Lattice gas on the Shastry–Sutherland lattice, with V₁, V₂ and Y

The infinite Shastry–Sutherland lattice has sites (1,−2), (−2,−1), (2,1), (−1,2), repeated with periods (6,0) and (0,6), with metric R² = x² + y². Each site has an occupation n = 0 or 1, and H = Σ V nᵢnⱼ + Σ Y nᵢnⱼnₖnₗ, counting each pair once, with couplings labelled by symmetry class. Y acts on every image of the square (1,−2), (−2,−1), (2,1), (−1,2) (1/2 per site).

class | R² | example | pairs per site
1 | 8 | (4,−1) to (2,1) | 1/2
2 | 10 | (2,1) to (−1,2) | 2

Bound the least energy per site E₀ at each density θ from 0 to 1, for (V₁, V₂, Y) = (5, 1, 1), (4, 3, 1), (4, 2, 1), (4, 1, −1), (5, 3, −1), (8, 3, −1), (12, 2, −5), (2, 2, −1), (12, −4, 3) and (−12, 2, 1).

With spatial averages θ = ⟨n⟩, P = ⟨nᵢnⱼ⟩ and U = ⟨nᵢnⱼnₖnₗ⟩, the energy per site is E = (1/2)V₁P₁ + 2V₂P₂ + (1/2)YU. An inequality that holds in every state of a small cluster can be averaged over all the cluster's symmetry images. That makes it a linear constraint on these moments in any configuration, periodic or not. Below, a, b, c, … are the values on a cluster's sites, in order, and brackets give the classes of their pairs. Coexisting domains of two structures attain the chord between their points (θ, E). Kanamori's method proves a chord to be E₀ by writing E minus the chord as a sum of nonnegative terms.

For (5, 1, 1), E = (5/2)P₁ + 2P₂ + (1/2)U. A search of periodic cells suggests these structures, with moments (θ, P₁, P₂, U):
I: the empty lattice; (0, 0, 0, 0); E = 0
II: particles only where y ≡ 1, 5 mod 9 (12-site cell); (1/3, 0, 0, 0); E = 0
III: particles only where y ≡ 2 mod 3 (4-site cell); (1/2, 0, 1/4, 0); E = 1/2
IV: vacancies only where y ≡ 1, 5 mod 9 (12-site cell); (2/3, 1/3, 1/3, 0); E = 3/2
V: vacancies only where x + y ≡ 2 mod 3 (4-site cell); (3/4, 1/2, 1/2, 0); E = 9/4
VI: the full lattice; (1, 1, 1, 1); E = 5

Chord I–II is exact, as E = (5/2)P₁ + 2P₂ + (1/2)U ≥ 0.
On the triangle a (2,1), b (−1,2), c (1,4) [bc in class 1; ab, ac in 2], the integer N = a+b+c has ⟨N⟩ = 3θ and ⟨N²⟩ = 3θ + 2P₁ + 4P₂, so (N−1)(N−2) ≥ 0 gives L₁ = 1 − 3θ + P₁ + 2P₂ ≥ 0.
Chord II–III is exact, as E − (3θ − 1) = L₁ + (3/2)P₁ + (1/2)U ≥ 0.
On (4,−1), (2,1) [in class 1], L₂ = ⟨(1−a)(1−b)⟩ = 1 − 2θ + P₁ ≥ 0.
Chord III–IV is exact, as E − (6θ − 5/2) = L₁ + (3/2)L₂ + (1/2)U ≥ 0.
On (2,1), (−1,2) [in class 2], L₃ = ⟨(1−a)(1−b)⟩ = 1 − 2θ + P₂ ≥ 0.
Chord IV–V is exact, as E − (9θ − 9/2) = (5/2)L₂ + 2L₃ + (1/2)U ≥ 0.
On the square a (1,−2), b (−2,−1), c (2,1), d (−1,2), add these lines, whose means follow the arrows:
  2(a + b + c + d) → 8θ
  −3(ab + ac + bd + cd) → −12P₂
  4abcd → 4U
Over 2⁴ states the least sum is 0, so L₄ = 2θ − 3P₂ + U ≥ 0.
Chord V–VI is exact, as E − (11θ − 6) = (5/2)L₂ + (7/2)L₃ + (1/2)L₄ ≥ 0.

So at chemical potential μ the ground state has θ = 1/3 for 0 < μ < 3, θ = 1/2 for 3 < μ < 6, θ = 2/3 for 6 < μ < 9 and θ = 3/4 for 9 < μ < 11. A linear program at fixed θ also bounds E₀, starting from the range that the one-site moment leaves each term alone (Fréchet's inequalities). The table gives its bound at the θ of II, III, IV and V as larger clusters are admitted, and the worst gap there, relative to the 21/32 by which III beats a random arrangement with the same θ, which has E = 37/32.

θ | 1/3 | 1/2 | 2/3 | 3/4 | gap
each term alone (Fréchet) | 0 | 0 | 3/2 | 9/4 | 76%
plus L on ≤ 3 sites | 0 | 1/2 | 3/2 | 9/4 | 0
plus L on ≤ 4 sites | 0 | 1/2 | 3/2 | 9/4 | 0

For (4, 3, 1), E = 2P₁ + 6P₂ + (1/2)U. The candidates are:
I: θ = 0, E = 0
II: θ = 1/3, E = 0
VII: particles only where x ≡ 1 mod 2 (4-site cell); (1/2, 1/2, 0, 0); E = 1
IV: θ = 2/3, E = 8/3
V: θ = 3/4, E = 4
VI: θ = 1, E = 17/2

Chord I–II is exact, as E = 2P₁ + 6P₂ + (1/2)U ≥ 0.
Chord II–VII is exact, as E − (6θ − 2) = 2L₁ + 2P₂ + (1/2)U ≥ 0.
Chord VII–IV is exact, as E − (10θ − 4) = 2L₁ + 2L₃ + (1/2)U ≥ 0.
Chord IV–V is exact, as E − (16θ − 8) = 2L₂ + 6L₃ + (1/2)U ≥ 0.
Chord V–VI is exact, as E − (18θ − 19/2) = 2L₂ + (15/2)L₃ + (1/2)L₄ ≥ 0.
So θ = 1/3 for 0 < μ < 6, θ = 1/2 for 6 < μ < 10, θ = 2/3 for 10 < μ < 16 and θ = 3/4 for 16 < μ < 18. At θ = 1/2 the linear program's bound, with Fréchet's inequalities always kept, drops from 1 to 0 without L₁. No other single L matters there.

For (4, 2, 1), E = 2P₁ + 4P₂ + (1/2)U. The candidates are:
I: θ = 0, E = 0
II: θ = 1/3, E = 0
IV: θ = 2/3, E = 2
V: θ = 3/4, E = 3
VI: θ = 1, E = 13/2

Chord I–II is exact, as E = 2P₁ + 4P₂ + (1/2)U ≥ 0.
Chord II–IV is exact, as E − (6θ − 2) = 2L₁ + (1/2)U ≥ 0.
Chord IV–V is exact, as E − (12θ − 6) = 2L₂ + 4L₃ + (1/2)U ≥ 0.
Chord V–VI is exact, as E − (14θ − 15/2) = 2L₂ + (11/2)L₃ + (1/2)L₄ ≥ 0.
So θ = 1/3 for 0 < μ < 6, θ = 2/3 for 6 < μ < 12 and θ = 3/4 for 12 < μ < 14.

For (4, 1, −1), E = 2P₁ + 2P₂ − (1/2)U. The candidates are:
I: θ = 0, E = 0
II: θ = 1/3, E = 0
VIII: particles only where 3x − y ≡ 1, 11 mod 12 (8-site cell); (1/2, 0, 1/4, 1/4); E = 3/8
IX: vacancies only where 2x − y ≡ 0, 1, 3, 4 mod 10 (20-site cell); (3/5, 1/5, 3/10, 1/5); E = 9/10
X: vacancies only where x + y ≡ 1, 11 mod 12 (8-site cell); (3/4, 1/2, 1/2, 1/2); E = 7/4
VI: θ = 1, E = 7/2

On the sites of L₄, add:
  ab + ac + bd + cd → 4P₂
  −4abcd → −4U
Over 2⁴ states the least sum is 0, so L₅ = P₂ − U ≥ 0.
Chord I–II is exact, as E = (1/2)L₅ + 2P₁ + (3/2)P₂ ≥ 0.
Chord II–VIII is exact, as E − ((9/4)θ − 3/4) = (3/4)L₁ + (1/2)L₅ + (5/4)P₁ ≥ 0.
On a (1,−2), b (−2,−1), c (−4,1), d (2,1), e (−1,2), f (1,4), add:
  −2(c + d) − 3(e + f) → −10θ
  2ef + bc → 3P₁
  2(de + df) + be + ce → 6P₂
  cf − bf → 0, in a further class 5, with R² = 34
  −2abde → −2U
Over 2⁶ states the least sum is −4, so L₆ = 4 − 10θ + 3P₁ + 6P₂ − 2U ≥ 0.
Chord VIII–IX is exact, as E − ((21/4)θ − 9/4) = (1/4)L₁ + L₂ + (1/4)L₆ ≥ 0.
On the sites of L₆, add:
  −b − 2(c + d + f) − 3e → −10θ
  bc + ef → 2P₁
  2ce + ad + be + de + df → 6P₂
  cf − ac → 0, in class 5
  −abde → −U
Over 2⁶ states the least sum is −4, so L₇ = 4 − 10θ + 2P₁ + 6P₂ − U ≥ 0.
Chord IX–X is exact, as E − ((17/3)θ − 5/2) = (7/6)L₂ + (1/6)L₆ + (1/6)L₇ ≥ 0.
Chord X–VI is exact, as E − (7θ − 7/2) = 2L₂ + (3/2)L₃ + (1/2)L₅ ≥ 0.
So θ = 1/3 for 0 < μ < 9/4, θ = 1/2 for 9/4 < μ < 21/4, θ = 3/5 for 21/4 < μ < 17/3 and θ = 3/4 for 17/3 < μ < 7. At θ = 1/2 the linear program's bound drops from 3/8 to 1/3 without L₁. No other single L matters there.

For (5, 3, −1), E = (5/2)P₁ + 6P₂ − (1/2)U. The candidates are:
I: θ = 0, E = 0
II: θ = 1/3, E = 0
VII: θ = 1/2, E = 5/4
IV: θ = 2/3, E = 17/6
X: θ = 3/4, E = 4
VI: θ = 1, E = 8

Chord I–II is exact, as E = (1/2)L₅ + (5/2)P₁ + (11/2)P₂ ≥ 0.
Chord II–VII is exact, as E − ((15/2)θ − 5/2) = (5/2)L₁ + (1/2)L₅ + (1/2)P₂ ≥ 0.
Chord VII–IV is exact, as E − ((19/2)θ − 7/2) = (3/2)L₁ + (1/2)L₇ ≥ 0.
Chord IV–X is exact, as E − (14θ − 13/2) = (3/2)L₂ + 3L₃ + (1/2)L₇ ≥ 0.
Chord X–VI is exact, as E − (16θ − 8) = (5/2)L₂ + (11/2)L₃ + (1/2)L₅ ≥ 0.
So θ = 1/3 for 0 < μ < 15/2, θ = 1/2 for 15/2 < μ < 19/2, θ = 2/3 for 19/2 < μ < 14 and θ = 3/4 for 14 < μ < 16. At θ = 1/3 the linear program's bound drops from 0 to −1/6 without L₅. No other single L matters there.

For (8, 3, −1), E = 4P₁ + 6P₂ − (1/2)U. The candidates are:
I: θ = 0, E = 0
II: θ = 1/3, E = 0
VIII: θ = 1/2, E = 11/8
IX: θ = 3/5, E = 5/2
IV: θ = 2/3, E = 10/3
X: θ = 3/4, E = 19/4
VI: θ = 1, E = 19/2

Chord I–II is exact, as E = (1/2)L₅ + 4P₁ + (11/2)P₂ ≥ 0.
Chord II–VIII is exact, as E − ((33/4)θ − 11/4) = (11/4)L₁ + (1/2)L₅ + (5/4)P₁ ≥ 0.
Chord VIII–IX is exact, as E − ((45/4)θ − 17/4) = (9/4)L₁ + L₂ + (1/4)L₆ ≥ 0.
Chord IX–IV is exact, as E − ((25/2)θ − 5) = (3/2)L₁ + (3/2)L₂ + (1/2)L₇ ≥ 0.
Chord IV–X is exact, as E − (17θ − 8) = 3L₂ + 3L₃ + (1/2)L₇ ≥ 0.
Chord X–VI is exact, as E − (19θ − 19/2) = 4L₂ + (11/2)L₃ + (1/2)L₅ ≥ 0.
So θ = 1/3 for 0 < μ < 33/4, θ = 1/2 for 33/4 < μ < 45/4, θ = 3/5 for 45/4 < μ < 25/2, θ = 2/3 for 25/2 < μ < 17 and θ = 3/4 for 17 < μ < 19. At θ = 1/3 the linear program's bound drops from 0 to −1/6 without L₅. No other single L matters there.

For (12, 2, −5), E = 6P₁ + 4P₂ − (5/2)U. The candidates are:
I: θ = 0, E = 0
II: θ = 1/3, E = 0
VIII: θ = 1/2, E = 3/8
X: θ = 3/4, E = 15/4
VI: θ = 1, E = 15/2

Chord I–II is exact, as E = (5/2)L₅ + 6P₁ + (3/2)P₂ ≥ 0.
Chord II–VIII is exact, as E − ((9/4)θ − 3/4) = (3/4)L₁ + (5/2)L₅ + (21/4)P₁ ≥ 0.
Chord VIII–X is exact, as E − ((27/2)θ − 51/8) = (39/8)L₂ + (7/4)L₅ + (3/8)L₆ ≥ 0.
Chord X–VI is exact, as E − (15θ − 15/2) = 6L₂ + (3/2)L₃ + (5/2)L₅ ≥ 0.
So θ = 1/3 for 0 < μ < 9/4, θ = 1/2 for 9/4 < μ < 27/2 and θ = 3/4 for 27/2 < μ < 15. At θ = 1/2 the linear program's bound drops from 3/8 to 1/12 without L₅. No other single L matters there.

For (2, 2, −1), E = P₁ + 4P₂ − (1/2)U. The candidates are:
I: θ = 0, E = 0
II: θ = 1/3, E = 0
VII: θ = 1/2, E = 1/2
X: θ = 3/4, E = 9/4
VI: θ = 1, E = 9/2

Chord I–II is exact, as E = (1/2)L₅ + P₁ + (7/2)P₂ ≥ 0.
Chord II–VII is exact, as E − (3θ − 1) = L₁ + (1/2)L₅ + (3/2)P₂ ≥ 0.
Chord VII–X is exact, as E − (7θ − 3) = L₃ + (1/2)L₇ ≥ 0.
Chord X–VI is exact, as E − (9θ − 9/2) = L₂ + (7/2)L₃ + (1/2)L₅ ≥ 0.
So θ = 1/3 for 0 < μ < 3, θ = 1/2 for 3 < μ < 7 and θ = 3/4 for 7 < μ < 9.

For (12, −4, 3), E = 6P₁ − 8P₂ + (3/2)U. The candidates are:
I: θ = 0, E = 0
III: θ = 1/2, E = −2
XI: vacancies only where 4x + 3y ≡ 1, 2, 7, 10, 14, 17, 22, 23 mod 30 (20-site cell); (3/5, 1/5, 2/5, 0); E = −2
VI: θ = 1, E = −1/2

On the sites of L₁, (b+c−a)(b+c−a−1) ≥ 0 gives L₈ = θ + P₁ − 2P₂ ≥ 0.
Chord I–III is exact, as E + 4θ = 4L₈ + 2P₁ + (3/2)U ≥ 0.
Chord III–XI is exact, as E + 2 = 2L₂ + 4L₈ + (3/2)U ≥ 0.
Chord XI–VI is exact, as E − ((15/4)θ − 17/4) = (17/4)L₂ + (3/2)L₄ + (7/4)L₈ ≥ 0.
So θ = 1/2 for −4 < μ < 0 and θ = 3/5 for 0 < μ < 15/4. At θ = 1/2 the linear program's bound drops from −2 to −13/4 without L₈. No other single L matters there.

For (−12, 2, 1), E = −6P₁ + 4P₂ + (1/2)U. The candidates are:
I: θ = 0, E = 0
VII: θ = 1/2, E = −3
XII: vacancies only where x + y ≡ 1, 5 mod 12 (8-site cell); (3/4, 3/4, 1/2, 0); E = −5/2
VI: θ = 1, E = −3/2

On the sites of L₂, L₉ = ⟨b(1−a)⟩ = θ − P₁ ≥ 0.
Chord I–VII is exact, as E + 6θ = 6L₉ + 4P₂ + (1/2)U ≥ 0.
Chord VII–XII is exact, as E − (2θ − 4) = 4L₃ + 6L₉ + (1/2)U ≥ 0.
Chord XII–VI is exact, as E − (4θ − 11/2) = (11/2)L₃ + (1/2)L₄ + 6L₉ ≥ 0.
So θ = 1/2 for −6 < μ < 2 and θ = 3/4 for 2 < μ < 4.

The searches whose results were kept took 0.5 s.